Intermediate Hamiltonians for the Tietz potential

In the continuum in three dimensions, H = −½∇² + V(r) in atomic units, with V(r) = −60/(r(1 + r)²). Bound the lowest level E with ℓ = 2 and with ℓ = 3, by splitting off a solvable Coulomb Hamiltonian H₀ and projecting the rest on N functions. Errors, in brackets, are relative to the binding energy.

Bounds are rounded outwards (lower ones down, upper ones up), and the Sturmians' κ and Z in the safe direction. Errors come from the printed numbers.

Write H = H₀ + W with W > 0. By Cauchy–Schwarz, W ≥ Σ|i⟩(B⁻¹)ᵢⱼ⟨j| for any N functions, where Bᵢⱼ = ⟨i|1/W|j⟩. Bazley takes H₀'s lowest eigenstates, so the levels are bounded below by those of an N×N matrix, but capped at the first level of H₀ that is left out. Ritz's upper bound uses ⟨i|W|j⟩ in place of B⁻¹. Integrals and eigenvalues are enclosed in interval arithmetic, and errors are measured from the middle of a validated node count's interval. The tables give that matrix's lowest eigenvalue, the cap, and the resulting bounds.

For ℓ = 2, −105.510082 < E < −105.510081, and the next level is between −35.6216 and −35.6215. The base potential −60/r leaves W = 60(2 + r)/(1 + r)². H₀'s levels begin −200, −112.5 and −72, and its first two reduced radial functions are r³e^(−20r) and (1 − 5r)r³e^(−15r). In the first, ⟨1/W⟩ ≈ 0.01058645, whose inverse 94.4604 replaces ⟨W⟩ ≈ 95.0762. For N = 2, with normalized functions, B ≈ [[0.01058645, −0.0007498633], [−0.0007498633, 0.01294855]] and B⁻¹ ≈ [[94.8494, 5.49282], [5.49282, 77.5468]].
N | matrix's lowest | cap | lower | Ritz | lower, next level
1 | −105.5396 | −112.5 | −112.5 (6.6%) | −104.92 (0.56%) | −112.5 (216%)
2 | −105.5778 | −72 | −105.578 (0.064%) | −105.426 (0.080%) | −72.0 (102%)
3 | −105.5624 | −50 | −105.563 (0.050%) | −105.468 (0.040%) | −50.0 (40%)
4 | −105.5549 | −1800/49 | −105.555 (0.043%) | −105.480 (0.029%) | −36.8 (3.3%)
6 | −105.5483 | −200/9 | −105.549 (0.037%) | −105.488 (0.021%) | −35.653 (0.088%)
The cap sets the lower bound on E at N = 1.

Bound Coulomb states are not complete, but the Sturmians Sₙ, which are r³ e^(−κr) times Laguerre polynomials orthonormal in the weight 1/r, are. With a base −Z/r, they make H₀ + ½κ² diagonal, with entries κ(n + 3) − Z for n = 0, 1, …. Projecting W on Sₙ/r then proves E ≥ −½κ² if that diagonal plus B⁻¹ is positive, and no omitted entry is negative. Any Z ≥ 60 keeps W positive, and Z is taken about as large as the omitted entries allow. The Ritz column uses its own κ, at which −½κ² is its result. For N = 1, κ = 15 and Z = 60 give the entries −15 and 0, and B⁻¹ ≈ 15.9049 lifts the first to 0.90. For N = 2, κ = 14.538 and Z = 72 give the entries −28.386, −13.848 and 0.69. Then B ≈ [[0.03428088, 0.006111732], [0.006111732, 0.03267214]], and the sum [[1.79120, −5.64502], [−5.64502, 17.8151]] has determinant 0.044.
N | κ | Z | lower | Sturmian Ritz | time
1 | 15 | 60 | −112.5 (6.6%) | −93 (12%) | 70 ms
2 | 14.538 | 72 | −105.68 (0.16%) | −103.8 (1.6%) | 0.2 s
3 | 14.52713 | 87 | −105.5188 (0.0083%) | −105.31 (0.19%) | 0.4 s
4 | 14.526596 | 101 | −105.51100 (0.00087%) | −105.487 (0.022%) | 0.5 s
From below, three Sturmians beat the best result with six bound states.

For ℓ = 3, −31.93639 < E < −31.93638, and the next level is between −9.114 and −9.113. With the base −60/r, H₀'s levels begin −112.5, −72 and −50, and its first two reduced radial functions are r⁴e^(−15r) and (1 − 3r)r⁴e^(−12r). In the first, ⟨1/W⟩ ≈ 0.01225977, whose inverse 81.5676 replaces ⟨W⟩ ≈ 82.5280. For N = 2, with normalized functions, B ≈ [[0.012259766, −0.0012120229], [−0.0012120229, 0.015390417]] and B⁻¹ ≈ [[82.20766, 6.474000], [6.474000, 65.48534]].
N | matrix's lowest | cap | lower | Ritz | lower, next level
1 | −30.93 | −72 | −72.0 (125%) | −29.9 (6.4%) | −72.0 (690%)
2 | −31.94075 | −50 | −50.0 (57%) | −31.883 (0.17%) | −50.0 (449%)
3 | −31.94555 | −1800/49 | −36.8 (15%) | −31.906 (0.095%) | −36.8 (304%)
4 | −31.94613 | −225/8 | −31.9462 (0.031%) | −31.915 (0.067%) | −28.2 (209%)
6 | −31.94562 | −18 | −31.9457 (0.029%) | −31.922 (0.045%) | −18.00 (98%)
The cap sets the lower bound on E at N = 1, 2 and 3.

With Sturmians, the entries are κ(n + 4) − Z. For N = 1, κ = 12 and Z = 60 give the entries −12 and 0, and B⁻¹ ≈ 24.0051 lifts the first to 12. For N = 2, κ = 10 and Z = 60 give the entries −20, −10 and 0. Then B ≈ [[0.03699227, 0.008219469], [0.008219469, 0.03710806]], and the sum [[8.43199, −6.29771], [−6.29771, 18.3433]] has determinant 120.
N | κ | Z | lower | Sturmian Ritz | time
1 | 12 | 60 | −72.0 (125%) | −11.5 (64%) | 70 ms
2 | 10 | 60 | −50.0 (57%) | −26.2 (18%) | 0.2 s
3 | 8.58 | 60 | −36.9 (16%) | −30.1 (5.8%) | 0.4 s
4 | 8.0002 | 64 | −32.002 (0.21%) | −31.42 (1.6%) | 0.6 s
6 | 7.99254 | 79 | −31.9404 (0.013%) | −31.894 (0.13%) | 1.1 s
From below, six Sturmians beat the best result with six bound states.